Exactly solvable pieces for the spin-1 Heisenberg model on the bilayer kagome lattice, J = (1, 2/3)

Spins 1 sit on the infinite bilayer kagome lattice. Its 2D cell has six sites (A1 to A6), and A2(0,1) is A2 shifted by (0,1) cells. Each cell's 15 bonds form two symmetry classes:
class 1, J₁ = 1: A1–A2, A1–A2(0,1), A1–A3, A1–A3(−1,1), A2–A3, A2–A3(−1,0), A4–A5, A4–A5(−1,1), A4–A6, A4–A6(0,1), A5–A6, A5–A6(1,0) (in a layer, making separate nets)
class 2, J₂ = 2/3: A1–A4, A2–A6, A3–A5 (rungs, making dimers)
H = Σ J Sᵢ·Sⱼ counts each bond once, with ħ = 1. Bound the ground-state energy per site, e.

Decimal bounds are rounded outwards (lower ones down, upper ones up). Gaps and percentages come from the printed numbers.

Let cₖ be the mean of ⟨S·S⟩ over class k. The classes have 2 and 1/2 bonds per site, so e = 2c₁ + (1/3)c₂. An operator inequality on a small piece, averaged over its symmetry copies, constrains c₁ and c₂ in any state. Minimizing e under such constraints gives a lower bound. A piece's sites are numbered as listed, and a sum of spins shares its letter with its quantum number.

Single bonds allow −2 ≤ c₁, c₂ ≤ 1, so e ≥ −14/3, with the optimum c = (−2, −2).

Stars.
(a) On the four-arm star {A1, A2, A3, A2(0,1), A3(−1,1)}, K = S₂+S₃+S₄+S₅ and T = S₁+K give S₁·K = (1/2)T(T+1) − (1/2)K(K+1) − 1, with minimum −5 at (K, T) = (4, 3) (next −4 at (3, 2), then −3 at (2, 1)). Its four bonds of class 1 give 4c₁ ≥ −5, which the last optimum's −8 violates.
(b) On the five-arm star {A1, A2, A3, A4, A2(0,1), A3(−1,1)}, K = S₂+…+S₆ and T = S₁+K give S₁·K = (1/2)T(T+1) − (1/2)K(K+1) − 1, with minimum −6 at (K, T) = (5, 4) (next −5 at (4, 3), then −4 at (3, 2)). Its bonds 1–2, 1–3, 1–5, 1–6 (class 1) and 1–4 (class 2) give 4c₁ + c₂ ≥ −6, which the last optimum's −10 violates.
By (a) and (b), e = (1/6)(4c₁) + (1/3)(4c₁ + c₂) ≥ −5/6 − 2 = −17/6, now at c = (−5/4, −1).

Simplices.
(c) On the triangle {A1, A2, A3}, T = S₁+S₂+S₃ gives S₁·S₂ + S₁·S₃ + S₂·S₃ = (1/2)T(T+1) − 3, with minimum −3 at T = 0 (next −2 at 1, then 0 at 2). Its three bonds of class 1 give 3c₁ ≥ −3, which the last optimum's −15/4 violates.
By (b) and (c), e = (1/3)(4c₁ + c₂) + (2/9)(3c₁) ≥ −2 − 2/3 = −8/3, now at c = (−1, −2).

Complete multipartite pieces gain nothing, as c = (−1, −2) still satisfies the one inequality kept for these pieces: 2c₁ + 2c₂ ≥ −6, from equal weights on the square {A1, A5, A3, A4} (opposite corners first).

Pieces with weighted inner bonds.
(d) On the bow tie {A1, A2, A3, A2(0,1), A3(−1,1)}, K = S₂+S₃, L = S₄+S₅, M = K+L and T = S₁+M give 2S₁·M + S₄·S₅ + S₂·S₃ = T(T+1) − M(M+1) + (1/2)L(L+1) + (1/2)K(K+1) − 6, with minimum −8 at (K, L, M, T) = (1, 1, 2, 1), (1, 2, 3, 2) and (2, 2, 4, 3) (next −7 at (0, 1, 1, 0) and (0, 2, 2, 1)), up to swapping like groups of sites. Its six bonds of class 1, counted with their weights, give 10c₁ ≥ −8, which the last optimum's −10 violates.
(e) On the 6-site piece {A1, A4, A2, A3, A2(0,1), A3(−1,1)}, K = S₃+S₄, L = S₅+S₆, M = S₂+K+L and T = S₁+M give 2S₁·M + S₅·S₆ + S₃·S₄ = T(T+1) − M(M+1) + (1/2)L(L+1) + (1/2)K(K+1) − 6, with minimum −10 at (K, L, M, T) = (1, 1, 3, 2), (1, 2, 4, 3) and (2, 2, 5, 4) (next −9 at (0, 1, 2, 1) and (0, 2, 3, 2)), up to swapping like groups of sites. Its bonds 1–3, 1–4, 1–5, 1–6, 3–4, 5–6 (class 1) and 1–2 (class 2), counted with their weights, give 10c₁ + 2c₂ ≥ −10, which the last optimum's −14 violates.
By (d) and (e), e = (1/30)(10c₁) + (1/6)(10c₁ + 2c₂) ≥ −4/15 − 5/3 = −29/15, now at c = (−4/5, −1).

Trial states give upper bounds.
Point the spins in a plane, with A1 at 0°, A2 at 120°, A3 at 240°, A4 at 180°, A5 at 60°, A6 at 300° in every cell. Then c₁ = cos 120° and c₂ = cos 180°, so e ≤ −4/3 < −1.3333.
Put A3, A4 and A6 down and A1, A2 and A5 up in every cell. Then 8 of 12 and 3 of 3 bonds are antiparallel, so c = (−1/3, −1) and e ≤ −1.
On each antiparallel bond, with i up and j down, now apply exp(−2iθ SˣᵢSʸⱼ), and write s = sin θ, u = cos θ. These gates commute, and a partner of spin S shortens a site's mean spin by u^(2S). Summing 2S over a site's partners gives m = 6 (A1, A2, A4, A6) and 10 (A3, A5). With g = uᵐ⁻¹, a gated bond's ⟨S·S⟩ is multiplied by gᵢgⱼ + s(gᵢ + gⱼ), and any other's by u^(2S) for each partner that its ends don't share:
  c₁ = (1/3)u⁸ − (2/3)u¹⁴ − (2/3)su⁵ − (2/3)su⁹
  c₂ = −(2/3)u¹⁰ − (1/3)u¹⁸ − (4/3)su⁵ − (2/3)su⁹
At s = 0.17, c ≈ (−0.45115, −1.14172) and e ≤ −1.2828.
Or isolate the triangles {A1, A2, A3} and {A4, A5, A6}, repeated in every cell. Rotation-averaged ground states make all other bonds vanish. On {A1, A2, A3}, the levels are those of (c). So e ≤ (−2 × 3)/6 = −1.

Each row keeps the pieces above it, except in the last column. Gaps run from the exact fractions above to the −4/3 of the coplanar state, relative to its magnitude.
pieces added | inequalities kept for these pieces (the strongest for each left side) | e ≥ | gap | e ≥ from these and single bonds
single bonds | 4 | −4.6667 | 250% | −4.6667
stars | 5 | −2.8334 | 113% | −2.8334
simplices | 1 | −2.6667 | 100% | −2.6667
complete multipartite pieces | 1 | −2.6667 | 100% | −4.3334
pieces with weighted inner bonds | 13 | −1.9334 | 45% | −1.9334
The last column also rests on:
  for simplices, e = (1/3)c₂ + (2/3)(3c₁) ≥ −2/3 − 2 = −8/3
  for complete multipartite pieces, e = (5/3)c₁ + (1/6)(2c₁ + 2c₂) ≥ −10/3 − 1 = −13/3
Of the inequalities kept in all rows together, 14 aren't printed above, as no bound in the table needs them.

So −1.9334 ≤ e ≤ −1.3333. The coplanar state, with c = (−1/2, −1), leaves slack 3 in (d) and 3 in (e). Multiplied by 1/30 and 1/6, that is 17% and 83% of the gap of 3/5. With e ≤ −4/3, single bonds and the lettered inequalities force −0.800 ≤ c₁ ≤ −0.333; c₂ ≤ 0.800.

Varying J₂ alone needs no new inequality. The bound is then a broken line:
J₂ | optimal c | e ≥
0 to 4/5 | (−4/5, −1) | −8/5 − (1/2)J₂
4/5 to 2 | (−3/5, −2) | −6/5 − J₂